Local energies for the Ising model in a tilted field on an open chain of three sites

The bonds ⟨ij⟩ are 1–2, 2–3. With Pauli matrices, H = Σ J ZᵢZⱼ − Σ h Xᵢ − Σ b Zᵢ. Enclose the lowest eigenvalue E₀ for
  (a) J = 1; h = 4; b = 1
  (b) J = 1; h = 4; b = 1 on site 2 and 2 elsewhere
  (c) J = 1; h = 1 on site 2 and 3 elsewhere; b = 3 on site 2 and 2 elsewhere

Bounds are rounded outwards (lower ones down, upper ones up). Percentages come from the rounded numbers as printed.

(a) No off-diagonal element is positive, so by Perron–Frobenius some ground state is nonnegative and has every symmetry. Up to the site permutation (1 3), the amplitudes (with their weights) are ψ₁ on ↑↑↑ (1), ψ₂ on ↓↑↑ (2), ψ₃ on ↑↓↑ (1), ψ₄ on ↓↓↑ (2), ψ₅ on ↓↑↓ (1), ψ₆ on ↓↓↓ (1). The weight w counts the configurations that share an amplitude. H is symmetric for the squared norm Σ wψ², and ⟨H⟩ = Σ wψ(Hψ)/Σ wψ². On the amplitudes, H acts as
  (Hψ)₁ = −ψ₁ − 8ψ₂ − 4ψ₃
  (Hψ)₂ = −4ψ₁ − ψ₂ − 4ψ₄ − 4ψ₅
  (Hψ)₃ = −4ψ₁ − 3ψ₃ − 8ψ₄
  (Hψ)₄ = −4ψ₂ − 4ψ₃ + ψ₄ − 4ψ₆
  (Hψ)₅ = −8ψ₂ − ψ₅ − 4ψ₆
  (Hψ)₆ = −8ψ₄ − 4ψ₅ + 5ψ₆
The row sums are −13, −13, −15, −11, −13, −7, so E₀ ≥ −15 (Gershgorin).

For any positive ψ, the lowest level is a weighted average of the entry-by-entry ratios Hψ/ψ, as the overlap of ψ with that nonnegative ground state shows. So the least ratio is a lower bound (Barta), while ⟨H⟩ is an upper bound. ψ = (6, 5, 6, 4, 5, 3) gives Hψ = (−70, −65, −74, −52, −57, −37), with ratios of about −11.67, −13, −12.33, −13, −11.4, −12.33. The least gives E₀ ≥ −13, and ⟨H⟩ = (−420 − 650 − 444 − 416 − 285 − 111)/(36 + 50 + 36 + 32 + 25 + 9) = −1163/94 ≤ −12.3723.

ψ = (19, 17, 20, 14, 16, 10) gives Hψ = (−235, −213, −248, −174, −192, −126), with ratios of about −12.37, −12.53, −12.4, −12.43, −12, −12.6. The least gives E₀ ≥ −63/5 = −12.6, and ⟨H⟩ = (−4465 − 7242 − 4960 − 4872 − 3072 − 1260)/(361 + 578 + 400 + 392 + 256 + 100) ≤ −12.3962.

ψ = (85, 76, 90, 63, 69, 45) gives Hψ = (−1053, −944, −1114, −781, −857, −555), with ratios of about −12.39, −12.42, −12.38, −12.40, −12.42, −12.33. The least gives E₀ ≥ −236/19 ≥ −12.4211, and ⟨H⟩ = (−89505 − 143488 − 100260 − 98406 − 59133 − 24975)/(7225 + 11552 + 8100 + 7938 + 4761 + 2025) ≤ −12.3979.

Hence −12.4211 ≤ E₀ ≤ −12.3979, a gap of 0.25% of the trial energy's depth below the best unsymmetrized configuration (at −3). Numerically (uncertified) E₀ ≈ −12.3980, so the lower bound has over 99% of the slack.

(b) Now
  (Hψ)₁ = −3ψ₁ − 8ψ₂ − 4ψ₃
  (Hψ)₂ = −4ψ₁ − ψ₂ − 4ψ₄ − 4ψ₅
  (Hψ)₃ = −4ψ₁ − 5ψ₃ − 8ψ₄
  (Hψ)₄ = −4ψ₂ − 4ψ₃ + ψ₄ − 4ψ₆
  (Hψ)₅ = −8ψ₂ + ψ₅ − 4ψ₆
  (Hψ)₆ = −8ψ₄ − 4ψ₅ + 7ψ₆
The row sums are −15, −13, −17, −11, −11, −5, so E₀ ≥ −17.

ψ = (5, 4, 5, 3, 3, 2) gives Hψ = (−67, −48, −69, −41, −37, −22), with ratios of about −13.4, −12, −13.8, −13.67, −12.33, −11. The least gives E₀ ≥ −69/5 = −13.8, and ⟨H⟩ = (−335 − 384 − 345 − 246 − 111 − 44)/(25 + 32 + 25 + 18 + 9 + 4) = −1465/113 ≤ −12.9646.

ψ = (14, 10, 16, 9, 7, 5) gives Hψ = (−186, −130, −208, −115, −93, −65), with ratios of about −13.29, −13, −13, −12.78, −13.29, −13. The least gives E₀ ≥ −93/7 ≥ −13.2858, and ⟨H⟩ = (−2604 − 2600 − 3328 − 2070 − 651 − 325)/(196 + 200 + 256 + 162 + 49 + 25) = −5789/444 ≤ −13.0382.

ψ = (81, 57, 90, 50, 41, 29) gives Hψ = (−1059, −745, −1174, −654, −531, −361), with ratios of about −13.07, −13.07, −13.04, −13.08, −12.95, −12.45. The least gives E₀ ≥ −13.08, and ⟨H⟩ = (−85779 − 84930 − 105660 − 65400 − 21771 − 10469)/(6561 + 6498 + 8100 + 5000 + 1681 + 841) ≤ −13.0403.

Hence −13.08 ≤ E₀ ≤ −13.0403, a gap of 0.49% of the trial energy's depth below the best unsymmetrized configuration (at −5). Numerically E₀ ≈ −13.0410, so the lower bound has 98% of the slack.

(c) Now
  (Hψ)₁ = −5ψ₁ − 6ψ₂ − ψ₃
  (Hψ)₂ = −3ψ₁ − 3ψ₂ − ψ₄ − 3ψ₅
  (Hψ)₃ = −ψ₁ − 3ψ₃ − 6ψ₄
  (Hψ)₄ = −ψ₂ − 3ψ₃ + 3ψ₄ − 3ψ₆
  (Hψ)₅ = −6ψ₂ − ψ₅ − ψ₆
  (Hψ)₆ = −6ψ₄ − ψ₅ + 9ψ₆
The row sums are −12, −10, −10, −4, −8, 2, so E₀ ≥ −12.

ψ = (6, 4, 2, 1, 3, 1) gives Hψ = (−56, −40, −18, −10, −28, 0), with ratios of about −9.33, −10, −9, −10, −9.33, 0. The least gives E₀ ≥ −10, and ⟨H⟩ = (−336 − 320 − 36 − 20 − 84)/(36 + 32 + 4 + 2 + 9 + 1) = −199/21 ≤ −9.4761.

ψ = (20, 14, 6, 3, 10, 2) gives Hψ = (−190, −135, −56, −29, −96, −10), with ratios of about −9.5, −9.64, −9.33, −9.67, −9.6, −5. The least gives E₀ ≥ −29/3 ≥ −9.6667, and ⟨H⟩ = (−3800 − 3780 − 336 − 174 − 960 − 20)/(400 + 392 + 36 + 18 + 100 + 4) = −907/95 ≤ −9.5473.

ψ = (59, 42, 18, 9, 30, 5) gives Hψ = (−565, −402, −167, −84, −287, −39), with ratios of about −9.58, −9.57, −9.28, −9.33, −9.57, −7.8. The least gives E₀ ≥ −565/59 ≥ −9.5763, and ⟨H⟩ = (−33335 − 33768 − 3006 − 1512 − 8610 − 195)/(3481 + 3528 + 324 + 162 + 900 + 25) ≤ −9.5517.

Hence −9.5763 ≤ E₀ ≤ −9.5517, a gap of 0.54% of the trial energy's depth below the best unsymmetrized configuration (at −5). Numerically E₀ ≈ −9.5536, so the lower bound has 92% of the slack.